An infinite flat honeycomb sheet of BeS, with a cell of 6.5 bohr and model ions

The sheet has two axes of 6.5 bohr at 120°, and each cell holds Be at (1/3, 2/3, 0) and S at (2/3, 1/3, 0), given as two fractions of those axes and a height z in bohr. The atoms are clamped model ions, with Z = 2, r_c = 1 for Be, and Z = 6, r_c = 0.8 for S. They repel as point charges, and attract an electron by −Z[erf(2r/r_c + 2) + erf(2r/r_c − 2)]/2r. Electrons, N = 8 per cell, move in all of three-dimensional space with kinetic energy p²/2 and repulsion 1/r (atomic units). Bound the ground-state energy per cell, e, in the limit of large periodic supercells.

Bounds are rounded outwards (lower ones down, upper ones up). Gaps and percentages come from the printed numbers.

From below. Replace the repulsion by erf(r/s)/r with s = 1.5, which is smaller and has a positive Fourier transform. Its energy then lies above its tangent at any reference charge (Onsager). Neutralize each ion by Gaussian clouds ∝ exp(−r²/w²), with the charges Be 1.1 (w = 2.3) + 0.9 (w = 2.4); S 6 (w = 1.6). The electrons become independent, and a cloud of charge q adds q erf(r/√(w² + s²))/r to its ion's potential, which makes it short-ranged:

r | 0.4 | 0.9 | 2 | 3 | 4
Be | 0.58 | −0.080 | −0.31 | −0.085 | −0.021
S | 1.9 | −1.3 | −0.59 | −0.11 | −0.015

The constants per cell are −N/(s√π) = −3.009 for the electrons' self-energy, −8.102 for the clouds', and 0.982 from the leftover repulsions Σqq′ erfc(d/√(w² + w′² + s²))/d between sites at distance d. They come from these pairs, at unrounded d:

pair | d | number per cell | energy
Be–S | 3.753 | 3 | 0.944
Be–Be | 6.500 | 3 | 0.021
S–S | 6.500 | 3 | 0.012
Be–S | 7.506 | 3 | 0.005
others | – | – | 0.0001

Neumann walls can only lower the levels, so cut space at a centred slab of thickness 12. Outside it the potential exceeds −0.00092, so nothing there lies below the Fermi level, −0.151. Each screened ion's potential is negative from the walls on, so adding its mirror images lowers the potential inside and makes it periodic. Those bands are certified with 1655 cosine and plane waves, where a Schur complement for the others costs 0.0029, and on 100 k-points, where concavity in k costs 0.017. With both allowances they sum to at least −2.771, and the occupied ones, with all but the farthest waves' part of that complement, are:

band | parity | near k = 0 | sampled range | electrons | energy
1 | even in z | −0.715 | −0.715 to −0.675 | 2 | −1.378
2 | even in z | −0.167 | −0.343 to −0.167 | 2 | −0.595
3 | even in z | −0.167 | −0.276 to −0.167 | 2 | −0.434
4 | odd in z | −0.212 | −0.212 to −0.151 | 2 | −0.347
The energies total −2.754. Concavity, the farthest waves and rounding take off another 0.017.

From above. Take Bloch orbitals that vanish on the walls (1546 waves, periodic parts frozen around each of 25 k-points). Confining the electric field to the slab can only raise its energy (Thomson), which bounds the electrostatics by an Ewald sum over mirror images, whose cores only repel. The freezing damps exchange at separation r by no more than a factor 1 − (r/15)², and what lies beyond is negative and dropped.

trial state | kinetic | ions and Hartree ≤ | exchange ≤ | e ≤ | time
unpolarized | 4.078 | −12.142 | −2.437 | −10.50 | 7 s

The lower bound depends on the clouds as follows, each with its own s. The sums list the three constants in the order above, and gaps are relative to the trial state's exchange energy.

clouds | s | constants + bands | e ≥ | gap to −10.50, over 2.437 | time
points (w = 0) | 2.2 | −2.052 − 10.258 + 0.153 − 2.166 | −14.33 | 157% | 3 s
Be 2 (w = 2.3); S 6 (w = 1.6) | 1.5 | −3.009 − 8.112 + 0.945 − 2.725 | −12.91 | 99% | 3 s
Be 1.1 (w = 2.3) + 0.9 (w = 2.4); S 6 (w = 1.6) | 1.5 | −3.009 − 8.102 + 0.982 − 2.771 | −12.90 | 98% | 3 s

At fixed clouds, s trades two losses, measured here in the best trial state: the dropped repulsion erfc(r/s)/r, mirror images included, and the energy of the density's fluctuations about its mean.

s | dropped repulsion | fluctuations | constants + bands | e ≥
0.68 | 0.220 | 4.39 | −6.638 − 9.263 + 0.678 − 0.608 | −15.84
1 | 0.480 | 2.44 | −4.514 − 8.862 + 0.767 − 1.053 | −13.67
1.5 | 1.08 | 1.21 | −3.009 − 8.102 + 0.982 − 2.771 | −12.90
1.9 | 1.69 | 0.773 | −2.376 − 7.465 + 1.224 − 4.605 | −13.23
2.2 | 2.21 | 0.579 | −2.052 − 7.003 + 1.452 − 6.083 | −13.69

The walls can also be moved in. The spreads are the electrons' uncertified rms z.

slab | potential outside ≥ | e ≥ (Neumann) | spread | e ≤ (Dirichlet) | spread
7 | −0.087 | −13.00 | 1.29 | −10.35 | 1.17
10 | −0.0062 | −12.91 | 1.27 | −10.49 | 1.29
12 | −0.00092 | −12.90 | 1.26 | −10.50 | 1.32

So −12.90 ≤ e ≤ −10.50, a gap of 0.300 per electron. Per cell it is 98% of the trial exchange energy and 23% of the upper bound's size. Narrowing the slab to 7 costs 0.10 below and 0.15 above. At s = 1.5 the two losses make up 45.0% and 50.4% of the gap, and the band sum's allowances 0.8%, which leaves 3.8% for the rest.